Bosons with three-body repulsion on the cross-linked ladder at fixed chemical potential: moment bootstrap

Each site of the infinite cross-linked ladder (two legs, with both diagonals in every square) holds any number of bosons, n = b†b. A site has 2 leg bonds, 1 rung bond and 2 diagonal bonds.
H = −Σ_leg (b_i†b_j + h.c.) − Σ_rung (b_i†b_j + h.c.) − ½ Σ_diagonal (b_i†b_j + h.c.) + 10 Σ n_i(n_i − 1) + (10/3) Σ n_i(n_i − 1)(n_i − 2) − 8 Σ n_i.
Bound e, the lowest energy per site over all particle numbers.

Bounds and proved ranges are rounded outwards (lower ends down, upper ends up). Gaps come from the rounded bounds.

For a first lower bound, dropping (b_i − b_j)†(b_i − b_j) ≥ 0 from every bond leaves 10n(n − 1) + (10/3)n(n − 1)(n − 2) − 12n on each site. For n = 0, 1, 2, … this convex function starts 0, −12, −4, 44, so e ≥ −12.

Trial states give the upper bounds −8.064 from a mean-field product with ⟨n⟩ = 1.00 and |⟨b⟩| = 0.46; −8.275 from a product of clusters of 4 sites; −8.233, −8.445, −8.477 and −8.478 from matrix-product states of bond dimension 2, 4, 8 and 12.

The bootstrap works with the moments of a large periodic lattice's ground state, which stays a ground state when averaged over the space group, complex conjugation and the global phase. Let 1 be a neighbour of site 0 across a leg bond, 2 be a neighbour across a rung bond and 3 be a neighbour across a diagonal bond, and average over the choices. Then
e = −8⟨n⟩ + 10⟨b†²b²⟩ + (10/3)⟨b†³b³⟩ − 2⟨b₀†b₁⟩ − ⟨b₀†b₂⟩ − ⟨b₀†b₃⟩.
Minimizing this under constraints that the ground state obeys gives a lower bound. For any operators O, the matrix ⟨O†O′⟩ is positive (positivity), and ⟨[H, O]⟩ = 0 (stationarity). As no O can lower the energy, the matrix G(O, O′) = ½⟨O†[H, O′] + O′†[H, O]⟩ is positive too (stability). For example,
G(b, b) = 8⟨n⟩ − 20⟨b†²b²⟩ − 10⟨b†³b³⟩ + 2⟨b₀†b₁⟩ + ⟨b₀†b₂⟩ + ⟨b₀†b₃⟩
G(b†, b†) = −8 + 32⟨n⟩ + 50⟨b†²b²⟩ + 10⟨b†³b³⟩ − 2⟨b₀†b₁⟩ − ⟨b₀†b₂⟩ − ⟨b₀†b₃⟩
G(n, n) = 2⟨b₀†b₁⟩ + ⟨b₀†b₂⟩ + ⟨b₀†b₃⟩
G(b², b²) = −4⟨b†²b²⟩ − 60⟨b†³b³⟩ − 20⟨b†⁴b⁴⟩ + 4⟨b₀†²b₀b₁⟩ + 2⟨b₀†²b₀b₂⟩ + 2⟨b₀†²b₀b₃⟩
G(b†b², b†b²) = −12⟨b†²b²⟩ − 92⟨b†³b³⟩ − 70⟨b†⁴b⁴⟩ − 10⟨b†⁵b⁵⟩ + 4⟨b₀†²b₀b₁⟩ + 2⟨b₀†²b₀b₂⟩ + 2⟨b₀†²b₀b₃⟩ + 2⟨b₀†³b₀²b₁⟩ + ⟨b₀†³b₀²b₂⟩ + ⟨b₀†³b₀²b₃⟩
G(b†², b†²) = 8 + 376⟨n⟩ + 604⟨b†²b²⟩ + 220⟨b†³b³⟩ + 20⟨b†⁴b⁴⟩ − 8⟨b₀†b₁⟩ − 4⟨b₀†b₂⟩ − 4⟨b₀†b₃⟩ − 4⟨b₀†²b₀b₁⟩ − 2⟨b₀†²b₀b₂⟩ − 2⟨b₀†²b₀b₃⟩
G(b, b†b²) = −12⟨b†²b²⟩ − 40⟨b†³b³⟩ − 10⟨b†⁴b⁴⟩ + 2⟨b₀†²b₀b₁⟩ + ⟨b₀†²b₀b₂⟩ + ⟨b₀†²b₀b₃⟩

The first rung is positivity for the operators 1, b₀², b₀³, and b, b† and n on site 0 and its 5 neighbours. Later rungs add stationarity and stability, which grow with the moments in use, and these groups of operators with their adjoints (not counting any that the first rung has):
hops (10 operators): b_i†b_j, n_j on bonds at site 0
far (48 operators): b within seven steps
cubics (52 operators): b_i, n_i b_i, n_i b_j, b_i†b_j² on the hops' bonds
pairs (21 operators): b_i², b_i b_j there
quartics (31 operators): b_i†²b_i², b_i†²b_i b_j, n_i n_j there
integers: ⟨O†(n₀ − m)(n₀ − m − 1)O′⟩ is positive, for m = 0…3 and O of degree 2 or less
Each dual certificate is checked in interval arithmetic. Its residual is controlled by a priori bounds ⟨b†ᵏbᵏ⟩ ≤ 1.6, 0.97, 0.32, 0.17, … for k = 1, 2, …, which follow from G(bᵏ, bᵏ) ≥ 0.

Each row keeps the earlier constraints. Where there was a choice, the first column shows the gap that each candidate would leave, and the best was taken. Gaps to −8.478 are relative to the size of the best trial state's hopping energy, which is 1.13.
gap if added | added | moments | largest matrix | e ≥ | gap | seconds (other candidates excluded)
– | first rung | 13 | 7 | −12.101 | 321% | 0.03
– | stationarity and stability | 25 | 7 | −12.101 | 321% | 0.03
hops 70%, far 321%, cubics 28%, pairs 321%, quartics 248%, integers 312% | cubics | 136 | 32 | −8.790 | 28% | 0.1
hops 17%, far 24%, pairs 27%, quartics 21%, integers 23% | hops | 217 | 32 | −8.667 | 17% | 0.2
far 13%, pairs 17%, quartics 13%, integers 16% | quartics | 426 | 48 | −8.620 | 13% | 0.6
far 7.6%, pairs 12%, integers 12% | far | 602 | 56 | −8.564 | 7.6% | 1
pairs 7.3%, integers 6.5% | integers | 602 | 56 | −8.551 | 6.5% | 1
– | pairs | 639 | 56 | −8.542 | 5.7% | 2
The last rung has 31 stationarity equations. Its gap is 14% without cubics, 12% without hops, 12% without far, 11% without stability, 11% without quartics, 7.3% without integers, 6.5% without pairs and 6.3% without stationarity.

Some optimal moments of the first and last rungs follow. They are uncertified, and quantities at an optimum use their unrounded values. Extremizing a moment on the last rung, with the energy held below the best trial state's, proves a range for it. A dash marks a first-rung moment that isn't in e.
moment | first rung | last rung | proved range
⟨n⟩ | 1.100 | 1.001 | 0.964 to 1.044
⟨b†²b²⟩ | 0.11 | 0.09 | 0.04 to 0.18
⟨b₀†b₁⟩ | 1.10 | 0.37 | 0.23 to 0.50
⟨b₀†b₂⟩ | 1.10 | 0.39 | 0.24 to 0.50
⟨b₀†b₃⟩ | 1.10 | 0.33 | 0.17 to 0.47
⟨n₀n₁⟩ | – | 0.98 | 0.90 to 1.07
⟨b†³b³⟩ | 0.000 | 0.001 | −0.001 to 0.015
The bounds leave open whether the density is exactly 1. In all, −8.542 ≤ e ≤ −8.478. Fitted to the last rung's moments, the operator A ≈ b₀ + 3.99n₀b₀ − 0.8 Σ_leg b_j − 0.6 Σ_rung b_j − 0.47 Σ_diagonal b_j + 0.45n₀ Σ_leg b_j + 0.16n₀ Σ_rung b_j + 0.33n₀ Σ_diagonal b_j − 0.26 Σ_leg n_j b_j − 1.18 Σ_rung n_j b_j − 0.55 Σ_diagonal n_j b_j has ⟨A†A⟩ = 0.013 before rounding, against 1.0 for its first term alone, so its square is a nearly tight constraint.

With stationarity, stability, cubics, hops and quartics added, at other chemical potentials:
coefficient of Σ n | e ≥ | trial state's e | ⟨n⟩
2 | −0.490 | −0.409 | 0.23 to 0.50
−3 | −3.80 | −3.58 | 0.70 to 1.01
−13 | −14.03 | −13.58 | 0.99 to 1.41
−18 | −20.90 | −19.89 | 1.17 to 1.73